Spin-polarized electrons in the n = 2 Landau level at ν = 3/5 with finite-thickness Coulomb repulsion: bounds in the thermodynamic limit

Spin-polarized electrons are restricted to the n = 2 Landau level of the infinite plane, at filling ν = 3/5. In units of the magnetic length ℓ and e²/ℓ, the potential's Fourier transform is 2πf(q)/q with f = (8 + (9/2) q + (3/4) q²)/[8(1 + (1/2) q)³], the level's form factor is F(q) exp(−q²/4) with F = 1 − q² + (1/8) q⁴, and a uniform background cancels the q = 0 term. Bound e, the least energy per particle of a translation-invariant state.

Bounds are rounded outwards (lower ones down, upper ones up). Gaps come from the printed numbers.

A full level has the exchange energy −X, with X = ½∫ f F² exp(−q²/2) dq ≈ 0.23864 (rounded up), and uniform Hartree–Fock has e₀ = −νX ≈ −0.1432. Fourier components b_G of the local filling add Σ b_G² U(G)/(2ν), where U is the direct minus the exchange potential. These periodic states (the crystals are triangular), averaged over translations, bound e from above. Each shows its first shells with |b_G| > 0.002, with U at the unrounded G, and r collects the other shells and the rounding.
Stripes of wave number 1, G ≈ 1.00, 2.00, 3.00: e₀ + (5/6)·[2·0.303²·(−0.391) + 2·0.094²·(−0.328) + 2·0.062²·(−0.304) + r] ≤ −0.213, with r ≈ −0.005.
Hole crystal, G ≈ 1.70, 2.95, 3.41: e₀ + (5/6)·[6·0.193²·(−0.329) + 6·0.048²·(−0.305) + 6·0.018²·(−0.290) + r] ≤ −0.208, with r ≈ −0.0003.
Two-hole bubbles, G ≈ 1.20, 2.09, 2.41: e₀ + (5/6)·[6·0.177²·(−0.378) + 6·0.012²·(−0.329) + 6·0.042²·(−0.325) + r] ≤ −0.2153, with r ≈ −0.0118.
Three-hole bubbles, G ≈ 0.98, 1.70, 1.97: e₀ + (5/6)·[6·0.174²·(−0.390) + 6·0.019²·(−0.329) + 6·0.047²·(−0.328) + r] ≤ −0.2166, with r ≈ −0.0122.

The pair projector on relative angular momentum m has the Fourier transform 4π L_m(q²) exp(−q²/2), with Laguerre's L_m. A positive-definite interaction costs at least its Hartree energy less its self-energy, which for that projector is ν − (−1)^m per particle. Pairs with even m don't occur, so their energies can be changed freely, and the others can be lowered. So add any pair energies w_m with w_m ≤ 0 for odd m and P(q) = f F² + 2q Σ w_m L_m(q²) ≥ 0 for q ≥ 0. As hole pairs can't be negative, the number of pairs per particle at each odd m is also at least 2(2ν − 1)/ν = 2/3. Then e ≥ −X − (2/5) Σ_even w_m + (14/15) Σ_odd w_m.
With w₀, …, w₆ = −0.0132, 0, −0.0078, −0.0018, −0.011, −0.0023, 0.0001, Σ w_m L_m(x) = −0.036 + 0.0759 x − 0.1007 x²/2! + 0.0668 x³/3! − 0.021 x⁴/4! + 0.0017 x⁵/5! + 0.0001 x⁶/6!, at x = q². An exact root count shows P ≥ 0, with local minima of 0.00020 at q ≈ 1.09, 0.0063 at q ≈ 2.64 and 0.41 at q ≈ 3.82. So e ≥ −0.23864 + (−2/5)·(−0.0319) + (14/15)·(−0.0041) ≥ −0.2298.

The table gives the best such bound, with w_m to six places, as more m are used, so its rows are separate certificates that can beat the more coarsely rounded working above. It also describes the dual optimum (uncertified): the rings where P = 0, which carry all its structure factor, and its pairs per particle in each channel, which would be 6/5 without correlations.
m ≤ | e ≥ | gap | first rings, q | pairs, m = 1, 3, … | time
0 | −0.2387 | 30% | – | – | 20 ms
2 | −0.2387 | 30% | – | – | 60 ms
4 | −0.2387 | 30% | – | – | 60 ms
6 | −0.2295 | 18% | 1.09, 2.65, 3.92 | 1.26, 0.67, 0.67 | 0.1 s
8 | −0.2293 | 17% | 1.09, 2.62, 3.74 | 1.25, 0.67, 0.67, 1.98 | 0.1 s
12 | −0.2293 | 17% | 1.10, 2.62, 3.70 | 1.25, 0.67, 0.67, 2.02 | 0.3 s
20 | −0.2293 | 17% | 1.09, 2.61, 3.60 | 1.25, 0.67, 0.67, 2.03 | 0.4 s
32 | −0.2293 | 17% | 1.09, 2.61, 3.61 | 1.25, 0.67, 0.67, 2.02 | 1 s
So −0.2293 ≤ e ≤ −0.2166, with the lower bound from the row m ≤ 8, whose own certificate isn't printed. Gaps are shares of e₀ − (−0.2166) = 0.0734, and include the trial state's error.

Other fillings, with m ≤ 20:
ν | e ≥ | e ≤ | best state tried
1/6 | −0.2056 | −0.1928 | electron crystal
1/4 | −0.2139 | −0.1975 | two-electron bubbles
1/3 | −0.2203 | −0.2032 | two-electron bubbles
2/5 | −0.2246 | −0.2056 | three-electron bubbles
1/2 | −0.2278 | −0.2094 | three-electron bubbles